Pairing of 18 active electrons in shells of a cubic grain: quasi-spin bounds

Above eleven frozen levels, the model keeps three levels at ε = 0, 2, 3 (in model units), with room for Ω = 3, 6, 4 time-reversed pairs. All 18 electrons are paired (seniority 0). With p_j pairs in level j, and S₊ = Σ S_j₊ creating a pair in any state,
H = 4 p₂ + 6 p₃ − G S₊S₋, G = 0.4.
Bound the lowest energy E in this sector.

Bounds are rounded outwards (lower ones down, upper ones up), and the terms that go into them to the safe side. Gaps come from the printed numbers, unless stated otherwise.

The levels are quasi-spins 3/2, 3, 2, with S_j₊S_j₋ = p_j(Ω_j − p_j + 1). The Fermi sea p = (3, 6, 0) gives E ≤ 24 − 0.4·(3·1 + 6·1) = 20.4. The total quasi-spin is ≤ 13/2, so its Casimir gives S₊S₋ ≤ 9·5 = 45 and E ≥ 24 − 0.4·45 = 6. The state φ that attains 45 fills each level to 9/13, and has energy (9/13)·48 − 18 ≤ 15.24.

Schur complement. The state φ draws 9 of 13 places without replacement, so its energy variance is (9·4/12)·[240/13 − (48/13)²] ≤ 14.486. Orthogonal to φ the quasi-spin is ≤ 11/2, so S₊S₋ ≤ 8·4 and H ≥ 24 − 0.4·32 = 11.2. With φ's energy rounded down, the lower root of (15.23 − E)(11.2 − E) = 14.486 gives E ≥ 8.90.

Cauchy–Schwarz. Here the hole ordering S₊S₋ = S₋S₊ + 5 does better. With weights w = 0.16, 0.46, 0.38 of sum 1, S₋S₊ ≤ Σ S_j₋S_j₊/w_j, so H ≥ Σ f_j(p_j) − 2 with convex f_j:
f₁ = −(0.4/0.16)(p + 1)(3 − p), increments −2.50, 2.50, 7.50
f₂ = 4 p − (0.4/0.46)(p + 1)(6 − p), increments 0.52, 2.26, 4.00, 5.74, 7.48, 9.22
f₃ = 6 p − (0.4/0.38)(p + 1)(4 − p), increments 3.89, 6.00, 8.11, 10.21
The 9 smallest increments end at 7.48 (next: 7.50) and give p = (2, 5, 2), so E ≥ −7.5 + 14.782 + 5.684 − 2 ≥ 10.96.

Two-level pieces. Write H as a sum of two pieces, each with one step of the spectrum and a share of G, so that E is at least the sum of their minima. With q pairs above level k, a piece is tridiagonal in q, for two quasi-spins that Perron–Frobenius makes maximal.
k | piece | quasi-spins | q | lowest ≥
1 | 4 q − 0.192 S₊S₋ | 3/2, 5 | 6 to 9 | 16.977
2 | 2 q − 0.208 S₊S₋ | 9/2, 2 | 0 to 4 | −4.869
Piece 1 has diagonal (17.664, 21.856, 26.816, 32.544) and off-diagonal −0.192·(√84, √96, √54). Shifted by −16.977, its pivots are 0.687, 0.372, 0.316, 9.3 > 0.
Piece 2 has diagonal (−1.872, −2.16, −1.616, −0.24, 1.968) and off-diagonal −0.208·(6, √96, √126, √96). Shifted by 4.869, its pivots are 3.00, 2.19, 1.36, 0.609, 0.013 > 0.
Summing both, E ≥ 12.10.

Barta. No off-diagonal element of H is positive, so E is at least the least local energy Hψ/ψ of any ψ > 0. With the amplitude Π x_j^p_j on each placement of the 9 pairs, Hψ/ψ = Σ 2ε_j p_j − G[9 + (Σ p_j/x_j)(Σ (Ω_j − p_j) x_j)]. For x = 1, 0.575, 0.369, the five lowest of the 14 fillings p and the highest are
(0, 5, 4): 44 − 0.4·(9 + 19.5358·3.575) ≥ 12.463
(3, 2, 4): 32 − 0.4·(9 + 17.3184·2.3) ≥ 12.467
(3, 6, 0): 24 − 0.4·(9 + 13.4348·1.476) ≥ 12.468
(3, 3, 3): 30 − 0.4·(9 + 16.3475·2.094) ≥ 12.707
(3, 5, 1): 26 − 0.4·(9 + 14.4057·1.682) ≥ 12.707
(1, 6, 2): 36 − 0.4·(9 + 16.8549·2.738) ≥ 13.940
So E ≥ 12.463.

The projected BCS state (S₁₊ + 0.53 S₂₊ + 0.34 S₃₊)⁹|0⟩/9! has a squared norm of about 0.0213, the t⁹ coefficient of (1 + t)³ (1 + 0.2809 t)⁶ (1 + 0.1156 t)⁴. It has ⟨p⟩ ≈ 2.72, 4.32, 1.96 and, from unrounded values, Σ 2ε_j⟨p_j⟩ ≤ 29.03005 and ⟨S₊S₋⟩ ≥ 40.29026, so E ≤ 29.03005 − 0.4·40.29026 ≤ 12.9140. Barta's least and greatest local energies Hψ/ψ for a converged ψ > 0 (14 components, 10 ms) give 12.9113 ≤ E ≤ 12.9114, with ⟨p⟩ ≈ 2.72, 4.31, 1.97. That upper bound is a gain of 7.4886 on the sea, of which this projected state misses 0.035%.

The column G = 0.4 gives the gap from each lower bound above to 12.9114, as a share of that gain. The other two use their own gains, and retuned, unrounded bounds.
method | G = 0.1 | G = 0.4 | G = 1.6 | time
Casimir | 1317% | 92% | 17% | <1 ms
Schur | 1408% | 54% | 0.96% | <1 ms
Cauchy–Schwarz | 12% | 26% | 22% | 40 ms
two-level pieces | 60% | 11% | 0.56% | 10 ms
Barta | 145% | 6.0% | 0.32% | 20 ms